When does the well r e^(−r) + e^(−4r) first bind in the s wave? Pointwise and averaged bounds

Take H = −∇² − g v(r) (ħ = 1, mass ½) in the continuum in three dimensions, with v(r) = r e^(−r) + e^(−4r). Bound states with ℓ = 0 appear at g = g₁, g₂, …. Write the radial function at zero energy as f/r, and bound g₁ by iterating from f₀ = 1. Compare the start 1 − e^(−r), and the case of v multiplied by e^(−r).

Bounds are rounded outwards (lower ones down, upper ones up), and Temple's parameter ρ is rounded down. Errors and gaps come from the printed numbers.

Let h = Gf be the bounded solution of −h″ = v f with h(0) = 0. G has a positive kernel and eigenvalues 1/gⱼ, so g₁ lies between the extremes of f/Gf for any positive f (Collatz–Wielandt). Put fₙ₊₁ = Gfₙ.

v f₀ = r e^(−r) + e^(−4r)
f₁ = 33/16 − (2 + r)e^(−r) − e^(−4r)/16
f₀/f₁ has its minimum 1/(33/16) = 16/33 ≈ 0.48485 at r = ∞, and diverges at r = 0.
v f₁ = 33r e^(−r)/16 − (2r + r²)e^(−2r) + 33e^(−4r)/16 − (2 + 17r/16)e^(−5r) − e^(−8r)/16
f₂ = 419959/128000 − (33/8 + 33r/16)e^(−r) + (7/8 + r + r²/4)e^(−2r) − 33e^(−4r)/256 + (97/1000 + 17r/400)e^(−5r) + e^(−8r)/1024
f₁/f₂ has its minimum (33/16)/(419959/128000) = 264000/419959 ≈ 0.62863 at r = ∞, and has its maximum, from the slopes, (5/4)/(4409/3200) = 4000/4409 ≈ 0.90724 at r = 0. Then f₃ and f₄ are found in the same way, but not written out.

G is symmetric, so aᵢ₊ⱼ = ∫₀^∞ v fᵢ fⱼ dr depends only on i + j, and each aₖ/aₖ₊₁ is a Rayleigh quotient above g₁.
a₀ = 1 + 1/4 = 5/4 = 1.25
a₁ = 33/16 − 1/2 − 1/4 + 33/64 − 2/5 − 17/400 − 1/128 = 4409/3200 ≈ 1.377813, a₀/a₁ = 4000/4409 ≈ 0.9072352
a₂ = 51347/25600 ≈ 2.005742, a₁/a₂ = 35272/51347 ≈ 0.6869340
a₃ ≈ 2.9873925, a₂/a₃ ≈ 0.6714023
a₄ ≈ 4.4631344, a₃/a₄ ≈ 0.6693485

Temple's inequality needs a number ρ ≤ g₂. Here Tr G = ∫ r v dr = 33/16 = 2.0625, so g₁ ≤ a₁/a₂ ≤ 0.687 gives g₂ ≥ 1/(33/16 − 1/0.687) ≥ 1.64. With ρ = 1.64, g₁ ≥ (ρaₖ₊₁ − aₖ)/(ρaₖ₊₂ − aₖ₊₁) if the numerator is positive, and k = 0 gives about 1.00961/1.91160. The row for fₙ gives the extremes of fₙ₋₁/fₙ, and then Temple's lower and Rayleigh's upper bound from the unrounded moments up to a₂ₙ, each pair with its relative gap.

iterate | least ratio | greatest | gap/g₁ | Temple | Rayleigh | gap/g₁
f₁ | 0.484 | none | open | 0.528 | 0.687 | 24%
f₂ | 0.628 | 0.908 | 42% | 0.6679 | 0.66935 | 0.22%
f₃ | 0.6613 | 0.687 | 3.8% | 0.668953 | 0.6689874 | 0.0051%
f₄ | 0.6676 | 0.6715 | 0.58% | 0.66897723 | 0.66897812 | 0.00013%

A validated node count gives 0.668977867 < g₁ < 0.668977868, and g₂ ≈ 4.121. Measured from the middle of that interval, the last step divided the least ratio's error by 5.6 and Rayleigh's by 38. Knowing g₂ ≥ 4.12 would raise Temple's bound at f₂ to 0.668950, and cut its error from 0.16% to 0.0042%.

Starting instead from f₀ = 1 − e^(−r):
v f₀ = r e^(−r) − r e^(−2r) + e^(−4r) − e^(−5r)
f₁ = 709/400 − (2 + r)e^(−r) + (1/4 + r/4)e^(−2r) − e^(−4r)/16 + e^(−5r)/25
f₀/f₁ has its minimum 1/(709/400) = 400/709 ≈ 0.56417 at r = ∞, and has its maximum, from the slopes, 1/(4/5) = 5/4 = 1.25 at r = 0.
v f₁ = 709r e^(−r)/400 − (2r + r²)e^(−2r) + (r/4 + r²/4)e^(−3r) + 709e^(−4r)/400 − (2 + 17r/16)e^(−5r) + (1/4 + 29r/100)e^(−6r) − e^(−8r)/16 + e^(−9r)/25
f₂ = 28304279/10368000 − (709/200 + 709r/400)e^(−r) + (7/8 + r + r²/4)e^(−2r) − (1/27 + 7r/108 + r²/36)e^(−3r) − 709e^(−4r)/6400 + (97/1000 + 17r/400)e^(−5r) − (13/1350 + 29r/3600)e^(−6r) + e^(−8r)/1024 − e^(−9r)/2025
f₁/f₂ has its minimum (709/400)/(28304279/10368000) = 18377280/28304279 ≈ 0.64928 at r = ∞, and has its maximum, from the slopes, (4/5)/(96403/86400) = 69120/96403 ≈ 0.71699 at r = 0.
a₀ = 1 − 1/2 + 1/9 + 1/4 − 2/5 + 1/6 = 113/180 ≈ 0.6277778
a₁ = 9686141/10584000 ≈ 0.9151683, a₀/a₁ = 6644400/9686141 ≈ 0.6859698
a₂ ≈ 1.3627861, a₁/a₂ ≈ 0.6715421
So a₁/a₂ gives g₁ ≤ 0.6716, an error of 0.39% instead of 2.7%, and f₁/f₂ lies between 0.649 and 0.717, a gap of 10% instead of 42%.

For v multiplied by e^(−r), from f₀ = 1:
v f₀ = r e^(−2r) + e^(−5r)
f₁ = 29/100 − (1/4 + r/4)e^(−2r) − e^(−5r)/25
f₀/f₁ has its minimum 1/(29/100) = 100/29 ≈ 3.4483 at r = ∞, and diverges at r = 0.
v f₁ = 29r e^(−2r)/100 − (r/4 + r²/4)e^(−4r) + 29e^(−5r)/100 − (1/4 + 29r/100)e^(−7r) − e^(−10r)/25
f₂ = 6940687/109760000 − (29/400 + 29r/400)e^(−2r) + (7/512 + r/32 + r²/64)e^(−4r) − 29e^(−5r)/2500 + (233/34300 + 29r/4900)e^(−7r) + e^(−10r)/2500
f₁/f₂ has its minimum (29/100)/(6940687/109760000) = 31830400/6940687 ≈ 4.5861 at r = ∞, and has its maximum, from the slopes, (9/20)/(48161/784000) = 352800/48161 ≈ 7.3254 at r = 0.
a₀ = 1/4 + 1/5 = 9/20 = 0.45
a₁ = 29/400 − 1/64 − 1/128 + 29/500 − 1/28 − 29/4900 − 1/250 = 48161/784000 ≈ 0.06142985, a₀/a₁ = 352800/48161 ≈ 7.325429
a₂ ≈ 0.011851420, a₁/a₂ ≈ 5.183332
a₃ ≈ 0.0023720739, a₂/a₃ ≈ 4.996227
a₄ ≈ 0.00047749304, a₃/a₄ ≈ 4.967766
Tr G = 29/100 = 0.29 and g₁ ≤ a₁/a₂ ≤ 5.184 allow ρ = 10.2. Temple's quotient at f₂ is about 0.0123437/0.00249836, so the moments give 4.940 ≤ g₁ ≤ 4.9678, while f₁/f₂ lies between 4.58 and 7.33. These gaps are 0.56% and 55% of the node count's g₁ ≈ 4.962.